At which order in the interaction does each density-matrix bound fail? Silicon tetrafluoride (SiF₄), (8e, 8o)

The model geometry is Td, with these bond lengths in Å: each Si–F 1.57. H is the Coulomb Hamiltonian of 8 electrons in the 8 active orbitals of a ¹A₁ CASSCF/cc-pVDZ solution, with 21 inner orbitals (9 a₁, 2 a₂, 5 b₁, 5 b₂) kept full. The orbitals listed are the canonical Hartree–Fock orbitals of this H. This finite model is defined by its integrals in double precision, and its lower bounds say nothing about the continuum.

Orbitals (C2v labels; main atomic weights; outer means beyond the valence shells):
1 (a₁): σ(Si–F); F 2p 67%, Si 3s 26%
2 (a₁): σ(Si–F); F 2p 79%, Si 3p 10%
3 (b₁): σ(Si–F1, Si–F2); F1/F2 2p 78%, Si 3p 10%
4 (b₂): σ(Si–F3, Si–F4); F3/F4 2p 78%, Si 3p 10%
5 (a₁): σ*(Si–F); Si 3s 61%, F 2p 18%, non-valence 14%
6 (a₁), 7 (b₁), 8 (b₂): partly outer

The determinant Φ with occupations |22220000⟩ lies at −686.9354 hartree. E is H's lowest singlet eigenvalue, in millihartree (mEh) from there, and −E will be called the correlation energy. Now let F be Φ's Fock operator and H(λ) = F + λ(H − F), with integrals again in double precision. E(λ) is its lowest singlet eigenvalue minus ⟨Φ|H(λ)|Φ⟩. How do the lower bounds on E(λ)/λ² depend on λ?

Energy bounds are rounded outwards (lower ones down, upper ones up). The gaps and percentages that follow come from the printed numbers, and are rounded up where marked ≤.

⟨H⟩ is linear in the one- and two-electron density matrices (the moments), so its minimum under conditions that every state obeys is a lower bound, here certified in interval arithmetic. The minimizing moments are called the optimum. With annihilators a, occupations n = a†a and their total N, ⟨B†B⟩ ≥ 0 for any linear combination B of monomials aa (D), a†a† (Q) or a†a (G). For aaa (T1) or a†aa (T2), the three-electron terms cancel in ⟨B†B + BB†⟩ ≥ 0. The moments are spin-invariant, and obey the sum rules ⟨X(N − 8)⟩ = ⟨XS_z⟩ = 0 for X = 1 or a†a.

The orbital energies are −1126, −946, −946, −946, 544, 1121, 1121, 1121 mEh. As λ → 0, E/λ² tends to the MP2 energy. In it, moving electrons i,j → a,b gives −c(x² + y² − xy)/Δ, with the repulsion integrals x = (i,a|j,b) and y = (i,b|j,a), the rise Δ in orbital energies, and c = 1, 2 or 4 orderings of the indices. The largest terms are:
2,3 → 5,7: (2,5|3,7) = 60 and (2,7|3,5) = 60, so −4×(60² + 60² − 60×60)/3557 = −4.0
2,4 → 5,8: (2,5|4,8) = −60 and (2,8|4,5) = −60, so −4×(60² + 60² − 60×60)/3557 = −4.0
1,4 → 5,8: (1,5|4,8) = 58 and (1,8|4,5) = 51, so −4×(58² + 51² − 58×51)/3737 = −3.2
1,2 → 5,6: (1,5|2,6) = 58 and (1,6|2,5) = 51, so −4×(58² + 51² − 58×51)/3737 = −3.2
1,3 → 5,7: (1,5|3,7) = 58 and (1,7|3,5) = 51, so −4×(58² + 51² − 58×51)/3737 = −3.2
3,3 → 7,7: (3,7|3,7) = 106, so −106²/4134 = −2.7
4,4 → 8,8: (4,8|4,8) = 106, so −106²/4134 = −2.7
From unrounded integrals, all terms add up to −48.81 (uncertified).

Bounds on E/λ², from above by the numerically exact full-CI state Ψ, with each gap as a share of that correlation energy. Pauli caps each spin orbital at one electron, and – was not solved.
λ | weight of Φ | upper | D+Pauli | DQ | DG | DQG | DQG+T1 | DQG+T1+T2
1/32 | 0.99999 | −49.2557 | −78507 (159287%) | −129.0 (162%) | −49.622 (0.74%) | −49.594 (0.69%) | −49.3158 (0.12%) | –
1/16 | 0.99995 | −49.7044 | −39427 (79223%) | −128.5 (159%) | −50.075 (0.75%) | −50.045 (0.69%) | −49.7647 (0.12%) | –
1/8 | 0.9998 | −50.6262 | −19885 (39178%) | −127.6 (152%) | −51.004 (0.75%) | −50.973 (0.69%) | −50.6872 (0.12%) | −50.6263 (≤ 0.00020%)
1/4 | 0.9991 | −52.5731 | −10114 (19138%) | −125.8 (139%) | −52.970 (0.75%) | −52.934 (0.69%) | −52.6365 (0.12%) | −52.5732 (≤ 0.00020%)
1/2 | 0.9956 | −56.9358 | −5231 (9088%) | −122.3 (115%) | −57.384 (0.79%) | −57.334 (0.70%) | −57.0082 (0.13%) | −56.9362 (0.00070%)
1 | 0.975 | −68.1117 | −2804 (4017%) | −116.4 (71%) | −68.774 (0.97%) | −68.651 (0.79%) | −68.2240 (0.16%) | −68.1138 (0.0031%)
2 | 0.775 | −108.1839 | −1638 (1414%) | −273.2 (153%) | −112.40 (3.9%) | −110.47 (2.1%) | −108.667 (0.45%) | −108.2339 (0.046%)
−1/2 | 0.9975 | −42.6848 | −8446 (19687%) | −191.9 (350%) | −43.036 (0.82%) | −42.996 (0.73%) | −42.7467 (0.15%) | −42.6850 (≤ 0.00047%)
−1 | 0.992 | −37.9093 | −4699 (12295%) | −677 (1686%) | −38.271 (0.95%) | −38.206 (0.78%) | −37.9786 (0.18%) | −37.9099 (0.0016%)
seconds at λ = 1 | – | – | 0.1 | 0.1 | 0.2 | 0.3 | 0.6 | 3.5

If a gap in E goes as λᵖ, then doubling λ multiplies the gap in E/λ² by 2ᵖ⁻².
conditions | λ | p
D+Pauli | 1/32 to 1/16 | 2 + log₂(39377.2956/78457.7443) = 1.0
DQ | 1/32 to 1/16 | 2 + log₂(78.7956/79.7443) = 2.0
DG | 1/32 to 1/16 | 2 + log₂(0.3706/0.3663) = 2.0
DQG | 1/32 to 1/16 | 2 + log₂(0.3406/0.3383) = 2.0
DQG+T1 | 1/32 to 1/16 | 2 + log₂(0.0603/0.0601) = 2.0
To judge by these couplings: D+Pauli fails already at first order; DQ, DG, DQG and DQG+T1 get the second-order (MP2) term wrong; DQG+T1+T2 is too tight to measure.

An eigenvalue is the least value of a condition's mean square over B with coefficients of norm 1. These are uncertified, like the moments below (– if above −10⁻⁵).
λ | 1/8 | 1/4 | 1/2 | 1 | 2 | −1/2 | −1
G at the DQ optimum | −0.0045 | −0.017 | −0.063 | −0.21 | −1.9 | −0.039 | −3.0
T1 at the DQG optimum | – | −0.00002 | −0.00007 | −0.00044 | −0.021 | −0.00020 | −0.00067
T2 at the DQG optimum | – | −0.00002 | −0.00010 | −0.00065 | −0.025 | −0.00052 | −0.0017

At λ = 1/4, the DQ optimum violates G, for example on orbitals 5 [σ*(Si–F)] and 6 [partly outer]. Take B₁ = a†₆↑a₅↓ and B₂ = a†₅↑a₆↓.
rounded mean of | Ψ | DQ
B₁†B₁ = n₅↓(1−n₆↑) = n₅↓ − n₅↓n₆↑ | 0.00031 | −0.00005
B₂†B₂ = (1−n₅↑)n₆↓ = n₆↓ − n₅↑n₆↓ | 0.00012 | −0.00005
B₁†B₂ = a†₅↓a₆↑a†₅↑a₆↓ = −a†₅↑a†₅↓a₆↓a₆↑ | −0.00008 | −0.00034
The last column's −0.00005 for B₁ is already impossible, and the cross term makes it worse. For B = B₁ + B₂, ⟨B†B⟩ = −0.00005 − 0.00005 − 2×0.00034 = −0.00078, against 0.00027 in Ψ.

At λ = 1/4, the DQG optimum violates T1, for example on orbitals 1, 2 [σ(Si–F)], 3 [σ(Si–F1, Si–F2)], 4 [σ(Si–F3, Si–F4)], 5 [σ*(Si–F)] and 7, 8 [partly outer]. Take B₁ = a₅↓a₂↑a₁↑, B₂ = a₇↓a₃↑a₁↑ and B₃ = a₈↓a₄↑a₁↑ (braces are anticommutators).
rounded mean of | Ψ | DQG
{B₁†, B₁} = n₁↑n₂↑n₅↓ + (1−n₁↑)(1−n₂↑)(1−n₅↓) = 1 − n₁↑ − n₂↑ − n₅↓ + n₁↑n₂↑ + n₁↑n₅↓ + n₂↑n₅↓ | 0.000208 | 0.000219
{B₂†, B₂} = n₁↑n₃↑n₇↓ + (1−n₁↑)(1−n₃↑)(1−n₇↓) | 0.000051 | 0.000037
{B₃†, B₃} = n₁↑n₄↑n₈↓ + (1−n₁↑)(1−n₄↑)(1−n₈↓) | 0.000051 | 0.000037
{B₁†, B₂} = [n₁↑ + (1−n₁↑)]a†₂↑a†₅↓a₇↓a₃↑ = a†₂↑a†₅↓a₇↓a₃↑ | −0.000072 | −0.000069
{B₁†, B₃} = [n₁↑ + (1−n₁↑)]a†₂↑a†₅↓a₈↓a₄↑ = a†₂↑a†₅↓a₈↓a₄↑ | 0.000072 | 0.000069
{B₂†, B₃} = [n₁↑ + (1−n₁↑)]a†₃↑a†₇↓a₈↓a₄↑ = a†₃↑a†₇↓a₈↓a₄↑ | 0.000000 | 0.000003
For B = B₁ + 2B₂ − 2B₃, the last column gives ⟨B†B + BB†⟩ = 0.000219 + 4×0.000037 + 4×0.000037 − 4×0.000069 − 4×0.000069 − 8×0.000003 = −0.000061, against 0.000040 in Ψ.

At λ = 1/4, the DQG optimum violates T2, for example on orbitals 1, 2 [σ(Si–F)], 3 [σ(Si–F1, Si–F2)] and 4 [σ(Si–F3, Si–F4)]. Take B₁ = a†₃↓a₃↑a₁↑, B₂ = a†₄↓a₄↑a₁↑ and B₃ = a†₁↓a₂↑a₁↑.
rounded mean of | Ψ | DQG
{B₁†, B₁} = n₁↑n₃↑(1−n₃↓) + (1−n₁↑)(1−n₃↑)n₃↓ = n₃↓ + n₁↑n₃↑ − n₁↑n₃↓ − n₃↑n₃↓ | 0.000064 | 0.000064
{B₂†, B₂} = n₁↑n₄↑(1−n₄↓) + (1−n₁↑)(1−n₄↑)n₄↓ | 0.000064 | 0.000064
{B₃†, B₃} = n₁↑(1−n₁↓)n₂↑ + (1−n₁↑)n₁↓(1−n₂↑) | 0.000092 | 0.000063
{B₁†, B₂} = [n₁↑ + (1−n₁↑)]a†₃↑a†₄↓a₄↑a₃↓ = a†₃↑a†₄↓a₄↑a₃↓ | 0.000000 | 0.000001
{B₁†, B₃} = [n₁↑ + (1−n₁↑)]a†₁↓a†₃↑a₃↓a₂↑ = a†₁↓a†₃↑a₃↓a₂↑ | −0.000054 | −0.000050
{B₂†, B₃} = [n₁↑ + (1−n₁↑)]a†₁↓a†₄↑a₄↓a₂↑ = a†₁↓a†₄↑a₄↓a₂↑ | 0.000054 | 0.000050
For B = 2B₁ − 2B₂ + 3B₃, the last column gives ⟨B†B + BB†⟩ = 4×0.000064 + 4×0.000064 + 9×0.000063 − 8×0.000001 − 12×0.000050 − 12×0.000050 = −0.000129, against 0.000044 in Ψ.

At λ = 2, the DQ optimum violates G, for example on orbital 1 [σ(Si–F)]. For B = a†₁↑a₁↓, B†B = (1−n₁↑)n₁↓ = n₁↓ − n₁↑n₁↓ has the mean 0.034 in Ψ, but −0.384 in that optimum.

At λ = −1, the DG optimum violates Q, for example on orbitals 1, 2 [σ(Si–F)], 5 [σ*(Si–F)] and 6 [partly outer]. Take B₁ = a†₅↑a†₆↓, B₂ = a†₅↓a†₆↑, B₃ = a†₁↑a†₂↓ and B₄ = a†₁↓a†₂↑.
rounded mean of | Ψ | DG
B₁†B₁ = (1−n₅↑)(1−n₆↓) = 1 − n₅↑ − n₆↓ + n₅↑n₆↓ | 0.99588 | 0.99603
B₂†B₂ = (1−n₅↓)(1−n₆↑) = 1 − n₅↓ − n₆↑ + n₅↓n₆↑ | 0.99588 | 0.99603
B₃†B₃ = (1−n₁↑)(1−n₂↓) = 1 − n₁↑ − n₂↓ + n₁↑n₂↓ | 0.00036 | 0.00035
B₄†B₄ = (1−n₁↓)(1−n₂↑) = 1 − n₁↓ − n₂↑ + n₁↓n₂↑ | 0.00036 | 0.00035
B₁†B₂ = a₆↓a₅↑a†₅↓a†₆↑ = a†₅↓a†₆↑a₆↓a₅↑ | −0.00057 | −0.00057
B₁†B₃ = a₆↓a₅↑a†₁↑a†₂↓ = a†₁↑a†₂↓a₆↓a₅↑ | 0.01198 | 0.01514
B₁†B₄ = a₆↓a₅↑a†₁↓a†₂↑ = a†₁↓a†₂↑a₆↓a₅↑ | −0.01021 | −0.01154
B₂†B₃ = a₆↑a₅↓a†₁↑a†₂↓ = a†₁↑a†₂↓a₆↑a₅↓ | −0.01021 | −0.01154
B₂†B₄ = a₆↑a₅↓a†₁↓a†₂↑ = a†₁↓a†₂↑a₆↑a₅↓ | 0.01198 | 0.01514
B₃†B₄ = a₂↓a₁↑a†₁↓a†₂↑ = a†₁↓a†₂↑a₂↓a₁↑ | −0.00036 | −0.00001
For B = B₁ − B₂ − 26B₃ + 26B₄, the last column gives ⟨B†B⟩ = 0.99603 + 0.99603 + 676×0.00035 + 676×0.00035 + 2×0.00057 − 52×0.01514 − 52×0.01154 − 52×0.01154 − 52×0.01514 + 1352×0.00001 = −0.29480, against 0.65858 in Ψ.

The DQ gap is 73 times the DG gap with repulsion (λ = 1), and 1767 times it with attraction (λ = −1).